A one-dimensional cluster A₃BC with contact forces

The real line holds three bosons A of mass 1, one particle B of mass 1 and a fixed centre C. H = Σpᵢ²/2mᵢ + Σgᵢⱼδ(xᵢ − xⱼ) over ten pairs (ħ = 1), where g(AA) = 1, g(AB) = −1, g(AC) = −4 and g(BC) = 0. Is A₃BC stable, and where is the bottom E of its spectrum?

Decimal bounds, including those on the margin of stability, are rounded outwards (lower ones down, upper ones up). Percentages come from the printed bounds.

A pair of reduced mass μ has the cusp exp(−κ|x|), with κ = −μg: κ(AA) = −1 × 1/2 = −1/2, κ(AB) = 1 × 1/2 = 1/2, κ(AC) = 4 × 1 = 4 and κ(BC) = 0 × 1 = 0. So AB is bound at −½ × 1/2 × 1 = −1/4 and AC is bound at −½ × 4 × 4 = −8.

Share each particle's kinetic energy equally among its attractive pairs (two for A, three for B), which then have reduced masses μ(AB) = 6/5 and μ(AC) = 2. Dropping the AA repulsion leaves E ≥ −Σμg²/2 = −249/5 = −49.8000.

Barta: E is at least the least Hψ/ψ of any positive ψ. The product ψ of the ten cusps cancels every δ, and decays in each gap at the rate a = Σκ of the pairs spanning it. With vᵢ = −∂ᵢ ln ψ/mᵢ, the ten orderings up to reflection have
ordering | a | v | Hψ/ψ = −Σ½mv² | probability, rounded to sum to 1
AAABC | 7/2, 8, 27/2, 12 | −7/2, −9/2, −11/2, 3/2, 0 | −65/2 | 0.0092
AAACB | 7/2, 8, 27/2, 3/2 | −7/2, −9/2, −11/2, 0, 3/2 | −65/2 | 0.0736
AABAC | 7/2, 8, 15/2, 12 | −7/2, −9/2, 1/2, −9/2, 0 | −53/2 | 0.0165
AABCA | 7/2, 8, 15/2, 7/2 | −7/2, −9/2, 1/2, 0, 7/2 | −45/2 | 0.0568
AACAB | 7/2, 8, 4, 3/2 | −7/2, −9/2, 0, 5/2, 3/2 | −41/2 | 0.2484
AACBA | 7/2, 8, 4, 7/2 | −7/2, −9/2, 0, 1/2, 7/2 | −45/2 | 0.1065
ABAAC | 7/2, 4, 15/2, 12 | −7/2, −1/2, −7/2, −9/2, 0 | −45/2 | 0.0331
ABACA | 7/2, 4, 15/2, 7/2 | −7/2, −1/2, −7/2, 0, 7/2 | −37/2 | 0.1136
ACAAB | 7/2, 15/2, 4, 3/2 | −7/2, 0, 7/2, 5/2, 3/2 | −33/2 | 0.2650
BAAAC | 3/2, 4, 15/2, 12 | −3/2, −5/2, −7/2, −9/2, 0 | −41/2 | 0.0773
The least value, in AAABC and AAACB, proves E ≥ −65/2 = −32.5000. The probabilities go as 1/Πa, and averaging with their unrounded values gives E ≤ −13123/634 ≤ −20.6987.

The v need not be a gradient. Squaring ∂ᵢ + mᵢvᵢ proves E ≥ −max Σ½mv² whenever the separation speeds of two neighbours, before and after their exchange, add up to at least −2g: −2 for AA, 2 for AB, 8 for AC and 0 for BC. The centre C keeps v = 0. The optimum rounds to this, with v reversed and negated in mirror images.
ordering | v | Σ½mv²
AAABC | −2.59, −3.59, −4.59, 1.36, 0 | 21.25695
AAACB | −2.59, −3.59, −4.59, 0, 1.36 | 21.25695
AABAC | −3, −4, −0.25, −4.2, 0 | 21.35125
AABCA | −3.2, −4.2, 0.38, 0, 3.8 | 21.2322
AACAB | −3.1, −4.1, 0, 3.41, 2.13 | 21.2925
AACBA | −3.28, −4.28, 0, 0.38, 3.66 | 21.3084
ABAAC | −3.45, −1.49, −3.24, −4.24, 0 | 21.2989
ABACA | −3.63, −1.14, −3.72, 0, 3.76 | 21.22625
ACAAB | −3.6, 0, 3.9, 2.9, 2.41 | 21.19405
BAAAC | −2.44, −2.4, −3.4, −4.4, 0 | 21.3168
In AACAB, for instance, AA has 2 × (−1) = −2, AC has 4.1 + 3.9 = 8 with ACAAB, CA has 3.41 + 4.59 = 8 with AAACB and AB has −1.28 + 3.28 = 2 with AACBA. Hence E ≥ −21.35125.

For an upper bound, let the rate in a gap depend freely on the two groups that it separates: a = 3.5 for A–A₂BC, 1.9 for B–A₃C, 12.3 for C–A₃B, 7.7 for A₂–ABC, 4.6 for AB–A₂C, 8.2 for AC–A₂B and 12.5 for BC–A₃.
ordering | probability | v | Σ½mv² | contacts Σga
AAABC | 0.0135 | −3.5, −4.2, −4.8, 0.2, 0 | 26.49 | 3.5 + 7.7 − 12.5 = −1.3
AAACB | 0.0872 | −3.5, −4.2, −4.8, 0, 1.9 | 28.27 | 3.5 + 7.7 − 50 = −38.8
AABAC | 0.0205 | −3.5, −4.2, −0.5, −4.1, 0 | 23.48 | 3.5 − 7.7 − 8.2 − 49.2 = −61.6
AABCA | 0.0722 | −3.5, −4.2, −0.5, 0, 3.5 | 21.20 | 3.5 − 7.7 − 14 = −18.2
AACAB | 0.2370 | −3.5, −4.2, 0, 2.7, 1.9 | 20.40 | 3.5 − 30.8 − 18.4 − 1.9 = −47.6
AACBA | 0.1286 | −3.5, −4.2, 0, 1.1, 3.5 | 21.68 | 3.5 − 30.8 − 3.5 = −30.8
ABAAC | 0.0344 | −3.5, −1.1, −3.6, −4.1, 0 | 21.62 | −3.5 − 4.6 + 8.2 − 49.2 = −49.1
ABACA | 0.1208 | −3.5, −1.1, −3.6, 0, 3.5 | 19.34 | −3.5 − 4.6 − 32.8 − 14 = −54.9
ACAAB | 0.2225 | −3.5, 0, 3.6, 2.7, 1.9 | 18.06 | −14 − 32.8 + 4.6 − 1.9 = −44.1
BAAAC | 0.0633 | −1.9, −2.7, −3.6, −4.1, 0 | 20.34 | −1.9 + 4.6 + 8.2 − 49.2 = −38.3
The unrounded entries give E ≤ −20.9404, and sums of 3, 8 and 24 such functions, with identical particles told apart and then symmetrized, give −20.9787, −21.0523 and −21.0762 (2.5 s).

Against E ≤ −21.0762, relative gaps are 136% for shared kinetic energy, 54% for Barta and 0.88% for the unrounded v, whose bound is −21.2623 (20 ms). Dropping the AA repulsion lowers that to −26.678. Uncertified, the optimum's multipliers (and the trial state) give probability 0.233 (0.242) to AACAB, 0.181 (0.206) to ACAAB and 0.136 (0.128) to AACBA, the trial state's three likeliest orderings, while ⟨δ⟩ is 1.55 (1.60) for AA, 1.34 (1.28) for AB, 3.60 (3.59) for AC and 1.42 (1.46) for BC.

The same bound on the fragments gives thresholds of at least −18.8147 for B + A₃C, at least −15.5754 for A + A₂BC, at least −14.4378 for AB + A₂C, at least −8.4747 for A₂ + ABC, at least −8.4445 for AC + A₂B, at least −0.5736 for C + A₃B and 0 for BC + A₃. So A₃BC is stable, by at least 2.2615, or about 11% of |E|.